Magnetization steps of spins 1 on a tube of 4 stacked squares

All 16 sites have spin s = 1. H = Σ J Sᵢ·Sⱼ over 28 bonds:
J = 1 on 1–2, 1–4, 1–5, 2–3, 2–6, 3–4, 3–7, 4–8, 5–6, 5–8, 5–9, 6–7, 6–10, 7–8, 7–11, 8–12, 9–10, 9–12, 9–13, 10–11, 10–14, 11–12, 11–15, 12–16, 13–14, 13–16, 14–15, 15–16
Bound the lowest energy E(S) of each total spin. With M the total Sᶻ, which M are provably the ground state's in H − hM?

Bounds on E(S) are rounded outwards (lower ones down, upper ones up), and the largest ε is rounded up. Gaps, steps and percentages come from the printed numbers.

The polarized state has E(16) = 28×1 = 28. A magnon Σ uᵢS⁻ᵢ lowers this by ε if εuᵢ = Σⱼ J sⱼ(uᵢ − uⱼ). Here Σⱼ J sⱼ is 3 on {1,2,3,4,13,14,15,16} and 4 on {5…12}, which leads to ε(ε − 2)³(ε − 4)³(ε − 6)(ε² − 4ε + 2)(ε² − 8ε + 14)²(ε² − 12ε + 34) = 0. The largest ε is the top root of ε² − 12ε + 34, just under 7.4143. With each spin split into 2s spins 1/2, magnons are bosons whose hard cores and SᶻSᶻ repulsion (J > 0) only raise the energy, so E(16 − k) ≥ 28 − 7.4143k, and ε is the saturation field.

For S = 14, split H − 7M into solvable pieces and their symmetry images, whose minima add up to a lower bound. S(A) sums the spins on the sites A, and a ⊗ b → c gives the sizes of two spins and of their sum. M′ is a piece's own M:
  0.5 S(1,3)·S(2,4) − 3M′ is least at 2 ⊗ 2 → 4: 0.5×4 − 3×4 = −10; likewise S(13,15)·S(14,16)
  0.5 S(1,6)·S(2,5) − 2M′ is least at 2 ⊗ 2 → 3: 0.5×0 − 2×3 = −6 [8 images]
  0.5 S(5,10)·S(6,9) − 1.5M′ is least at 2 ⊗ 2 → 2: 0.5×(−3) − 1.5×2 = −4.5; likewise S(5,12)·S(8,9), S(6,11)·S(7,10) and S(7,12)·S(8,11)
Bonds in several pieces get their full J: 2×0.5 = 1 on 1–2, 1–5, 5–6, 5–9 (and bonds equivalent by symmetry). The pieces' fields total 3 + 2×2 = 7 on 1, 2, 3, 4, 13, 14, 15, 16; 2×2 + 2×1.5 = 7 on 5…12. The sum is −2×10 − 8×6 − 4×4.5 = −86, so at M = S, E(S) ≥ −86 + 7S.

A moment bound minimizes ⟨H⟩ requiring only ⟨O†O⟩ ≥ 0 for spin polynomials O of a given degree, and that S² acts as S(S+1) in the moments used. From degree 2 it also uses two facts about a sector's lowest state: ⟨[H, Sᵢ·Sⱼ×Sₖ]⟩ = 0, and ⟨[O, [H, O]]⟩ ≥ 0 for O = Σ c Sᵢ·Sⱼ. At S = 14 the sizes are 16 (<0.1 s) and 594 (1 s) moments. Certified bounds on E(S), with the pieces retuned for each S:
S | multiplets | magnons ≥ | pieces ≥ | degree 1 ≥ | degree 2 ≥ | trial ≤
15 | 15 | 20.585 | 20.000 | −4.599 | 20.383 | 20.586
14 | 120 | 13.171 | 12.000 | −11.083 | 13.376 | 13.709
13 | 664 | 5.757 | 5.500 | −17.116 | 6.919 | 7.356
12 | 2820 | −1.658 | −1.000 | −22.703 | 0.978 | 1.486
11 | 9708 | −9.072 | −7.000 | −27.849 | −4.476 | −3.929
10 | 28,000 | −16.486 | −12.000 | −32.557 | −9.461 | −8.902
9 | 69,120 | −23.901 | −17.000 | −36.831 | −13.988 | −13.436
8 | 148,122 | −31.315 | −22.000 | −40.673 | −18.063 | −17.532
7 | 278,070 | −38.729 | −25.500 | −44.084 | −21.689 | −21.191
6 | 459,576 | −46.143 | −29.000 | −47.066 | −24.868 | −24.411
5 | 669,240 | −53.558 | −32.000 | −49.621 | −27.599 | −27.189
4 | 854,880 | −60.972 | −35.000 | −51.749 | −29.883 | −29.523
3 | 945,504 | −68.386 | −36.000 | −53.450 | −31.715 | −31.408
2 | 877,320 | −75.801 | −36.000 | −54.725 | −33.092 | −32.836
1 | 625,992 | −83.215 | −36.000 | −55.575 | −34.006 | −33.800
0 | 227,475 | −90.629 | −36.000 | −56.001 | −34.454 | −34.287

Relative to the spectrum's width, about 28 + 34.287 = 62.287, the worst gaps to the trial energies are 90% for magnons (at S = 0), 8.8% for pieces (at S = 4), 40% for degree 1 (at S = 15) and 0.90% for degree 2 (at S = 10).

M = S is lowest wherever its trial energy − hS is below the lower bound − hS′ of every other spin S′. That proves these steps below saturation:
  M = 0 between h = 0 and −34.006 + 34.287 = 0.281
  M = 1 between h = −33.8 + 34.454 = 0.654 and −33.092 + 33.8 = 0.708
  M = 14 between h = 13.709 − 6.919 = 6.79 and 20.585 − 13.709 = 6.876
  M = 15 between h = 20.586 − 13.376 = 7.21 and 28 − 20.586 = 7.414
The widest of these, at M = 0, spans 3.8% of the saturation field. The table leaves M = 2, 3, 4, 5, 6, 7, 8, 9, 10, 11, 12 and 13 undecided. The graph is bipartite, so Lieb–Mattis gives S = 0 at h = 0 without any numerics.